Ten spins with all-to-all anisotropic exchange: bounds from sums of squares

Ten spins ½ in a fully symmetric state have ferromagnetic couplings along x and ferromagnetic ones along y, in a field (0, 0, 20). On the 11 states of S = 5, with [S_x, S_y] = iS_z,
H = −3 S_x² − 2 S_y² − 20 S_z.
Bound the lowest eigenvalue E.

Bounds are rounded outwards (lower ones down, upper ones up). Gaps and percentages come from the printed numbers, unless stated otherwise.

A coherent state along the unit vector n has ⟨S_x²⟩ = 22.5 n_x² + 2.5, so ⟨H⟩ = −67.5 n_x² − 45 n_y² − 100 n_z − 12.5. At n = (0.67, 0, √0.5511), E ≤ −117.036. At the unrounded minimum the curvatures of ⟨H⟩/S are 9.0000 and 12.185, so harmonic fluctuations would lower its −117.0370 by (√12.185 − √9.0000)²/4, to −117.0972 (uncertified). With m the projection on the unrounded best n, the states m = 4 and 3 lie 10.6 and 22.1 above m = 5, and |⟨5|H|3⟩| ≈ 1.19. Mixing m ≥ 3 gives E ≤ −117.1134, m ≥ 1 gives E ≤ −117.1583 and m ≥ −3 gives E ≤ −117.3248.

Berezin–Lieb. H is an integral over coherent-state projectors, which resolve the identity, of a function found by S_x → 6 n_x and S_x² → 6·6.5 n_x² − 3. So E is at least that function's minimum on the sphere. The function is −117 n_x² − 78 n_y² − 120 n_z + 15. Adding 117 (n² − 1) and completing squares, E ≥ 15 − 117 − 60²/117 ≥ −132.770.

Real squares. Adding 3 times the Casimir S_x² + S_y² + S_z² = 30 gives H + 90 = S_y² + 3 S_z² − 20 S_z. Completing each square, E ≥ −90 − 10²/3 ≥ −123.334. Equality would need the sharp values S_y = 0 and S_z ≈ 3.33, against ΔS_x ΔS_y ≥ |⟨S_z⟩|/2 ≈ 1.665.

Complex squares are positive too, and bring in the commutators:
A = 0.01 S_x + 0.1 iS_y, A†A = 0.0001 S_x² + 0.01 S_y² − 0.001 S_z,
B = 3.01 S_z − 9.95, B†B = 9.0601 S_z² − 59.899 S_z + 99.0025.
With 3.01 times the Casimir,
H + 90.3 = 0.01 S_x² + 1.01 S_y² + 3.01 S_z² − 20 S_z = A†A/0.01 + B†B/3.01 + r S_y² − 9.95²/3.01,
where r = 1.01 − 0.1²/0.01 ≈ 0.010 > 0. So E ≥ −90.3 − 9.95²/3.01 ≥ −123.192.

Diagonalization gives E ≤ −117.418489, which is about 0.381 below the best coherent state's −117.0370. Gaps are shares of that 0.381. The ground state's unrounded moments give ⟨A†A/0.01⟩ ≈ 3.5, ⟨B†B/3.01⟩ ≈ 2.3 and ⟨r S_y²⟩ ≈ 0.037. The harmonic estimate is too high by 84%. The best sums of squares of polynomials of degree d in the spin give these bounds, beside the (uncertified) moments of their dual solutions. Each row has its own certificate, which isn't printed, so d = 1 can beat the rounded squares above.
d | operators | E ≥ | gap | ⟨S_x²⟩ | ⟨S_y²⟩ | ⟨S_z²⟩ | ⟨S_z⟩ | time
1 | 4 | −123.186771 | 1514% | 18.90 | 0.14 | 10.96 | 3.31 | 20 ms
2 | 9 | −117.458480 | 10% | 12.68 | 3.79 | 13.54 | 3.59 | 40 ms
3 | 16 | −117.418851 | 0.095% | 12.51 | 3.70 | 13.79 | 3.62 | 0.1 s
4 | 25 | −117.418490 | 0.00026% | 12.51 | 3.70 | 13.79 | 3.62 | 0.4 s
exact | – | −117.418490 | – | 12.51 | 3.70 | 13.79 | 3.62 | –

For other spins, with the linear terms multiplied by S/5, the energy, that scale and each method's gap are below. The row S = 5 uses the figures above, and the others unrounded ones.
S | E ≤ | scale | Berezin–Lieb | real squares | d = 1 | d = 2
5/2 | −31.719 | 0.0531 | 16621% | 5395% | 5178% | ≤0.01%
5 | −117.418 | 0.381 | 4029% | 1553% | 1514% | 10%
10 | −450.689 | 0.339 | 8516% | 3733% | 3683% | 39%
20 | −1767.759 | 0.751 | 7351% | 3407% | 3383% | 6.5%